A particle in a floor plan of ten rectangles

A · · ·
B C D E
F G H ·
I J · ·

The columns are 2, 4, 1 and 1 wide, and the rows, from the top, 2, 1, 4 and 4 high. Bound the lowest eigenvalue λ of the continuum −∇² in the lettered region, with ψ = 0 on its walls. Which shared edges matter most to the lower bound?

Bounds are rounded outwards (lower ones down, upper ones up). Gaps and losses come from the printed bounds.

Enlarging the region lowers λ, so the enclosing 8×11 box gives λ ≥ π²(1/64 + 1/121) ≥ 0.2357. Rounding it into a disc of the same area 64 also lowers it (Faber–Krahn), so λ ≥ 2.4048²π/64 ≥ 0.2838. Along a wall-to-wall chord of length ℓ, the kinetic energy is at least π²/ℓ² per unit probability. Summed over the axis-parallel chords through a point, 1/ℓ² is 1/121 + 1/64 = 185/7744 in B; 1/81 + 1/64 = 145/5184 in C; 1/121 + 1/49 = 170/5929 in F; 1/81 + 1/49 = 130/3969 in G; 1/121 + 1/36 = 157/4356 in I; 1/81 + 1/36 = 13/324 in J; and no less in A, D, E and H. So λ ≥ 185π²/7744 ≥ 0.2357.

The inscribed 6×9 rectangle BCFGIJ gives λ ≤ 13π²/324 ≤ 0.3961. A better trial state mixes the normalized ground states of two rectangles, each extended by zero: u₁ on BCFGIJ (6×9, level 0.3961) and u₂ on BCDFGH (7×5, level 0.5963). Where they overlap, (∫uᵢuⱼ, ∫∇uᵢ·∇uⱼ) is (0.651, 0.211) for u₁u₂. These are rounded to the safe side, and ψ = 5u₁ + u₂ has ∫ψ² ≥ 32.51 and ∫|∇ψ|² ≤ 12.6088, so λ ≤ 0.3879.

Hersch's method gives each shared edge its own number p, and adds p∫ψ² over that edge to the energy on one side and −p∫ψ² on the other, which changes nothing in total. Each rectangle then separates into intervals with these Robin coefficients at their ends (∞ at walls), and λ is at least the lowest rectangle's level. The table gives each interval's two coefficients and its ground state, with rounded constants and coordinates measured within the rectangle, and adds up the exact levels, each rounded down.

rectangle | x ends: ground state | y ends: ground state | level ≥
A | (∞, ∞): sin(πx/2) | (−1.46, ∞): sinh(1.45(2−y)) | 2.4674 − 2.1061 = 0.3613
B | (∞, −0.07): sin(0.738x) | (−0.69, 1.46): sinh(0.435(1−y) + 0.31) | 0.5448 − 0.1894 = 0.3554
C | (0.07, 0.55): sin(0.317(4−x) + 0.52) | (−0.91, ∞): sin(0.515(1−y)) | 0.1002 + 0.2651 = 0.3653
D | (−0.55, 3.09): sin(0.670(1−x) + 0.21) | (−1.03, ∞): sinh(0.301(1−y)) | 0.4487 − 0.0906 = 0.3581
E | (−3.09, ∞): sinh(3.08(1−x)) | (∞, ∞): sin(πy) | −9.4673 + 9.8696 = 0.4023
F | (∞, −0.33): sin(0.488x) | (0.07, 0.69): sin(0.332(4−y) + 0.45) | 0.2383 + 0.1104 = 0.3487
G | (0.33, 1.02): sin(0.448(4−x) + 0.41) | (0.15, 0.91): sin(0.385(4−y) + 0.40) | 0.2006 + 0.1484 = 0.3490
H | (−1.02, ∞): sinh(0.245(1−x)) | (∞, 1.03): sin(0.645y) | −0.0603 + 0.4166 = 0.3563
I | (∞, −0.33): sin(0.488x) | (∞, −0.07): sin(0.342y) | 0.2383 + 0.1171 = 0.3554
J | (0.33, ∞): sin(0.532(4−x)) | (∞, −0.15): sin(0.263y) | 0.2825 + 0.0692 = 0.3517

Hence λ ≥ 0.3487, set by F. Subdividing tightens this. Each row below uses the optimal p on its grid for the lower bound, and Rayleigh–Ritz with piecewise biquadratic functions for the upper one. Graded parts grow as 1:3:5:… from both ends.

parts per side | numbers p | functions | lower | upper | gap/upper | time
1 | 12 | 25 | 0.3504 | 0.3641 | 3.8% | 7 ms
2 equal | 64 | 129 | 0.3536 | 0.3610 | 2.0% | 20 ms
4 equal | 288 | 577 | 0.3563 | 0.3601 | 1.1% | 30 ms
8 equal | 1216 | 2433 | 0.3580 | 0.3598 | 0.50% | 0.1 s
8 graded | 1216 | 2433 | 0.35880 | 0.35958 | 0.22% | 0.1 s
16 graded | 4992 | 9985 | 0.35931 | 0.35955 | 0.067% | 0.6 s

The certificate's 0.3487 closes 86% of the gap between Faber–Krahn's 0.2838 and the upper bound 0.35955.

The undivided rectangles give 0.3504 with optimal p. Here one edge at a time is held at p = 0, a plain Neumann cut, and the others are re-optimized.

edge | size of its best p | λ ≥ | loss
G–H | 1.02 | 0.2573 | 0.0931
C–G | 0.92 | 0.2725 | 0.0779
F–G | 0.33 | 0.2938 | 0.0566
I–J | 0.34 | 0.3146 | 0.0358
G–J | 0.16 | 0.3186 | 0.0318
B–F | 0.69 | 0.3421 | 0.0083
A–B | 1.46 | 0.3468 | 0.0036
D–H | 1.03 | 0.3480 | 0.0024
D–E | 3.10 | 0.3498 | 0.0006
C–D | 0.55 | 0.3499 | 0.0005
F–I | 0.06 | 0.3501 | 0.0003
B–C | 0.07 | 0.3504 | <0.0001

The largest p, 3.10 at D–E, isn't the most needed: its two rectangles hold <0.1% of the best trial state, and those of G–H hold 57%.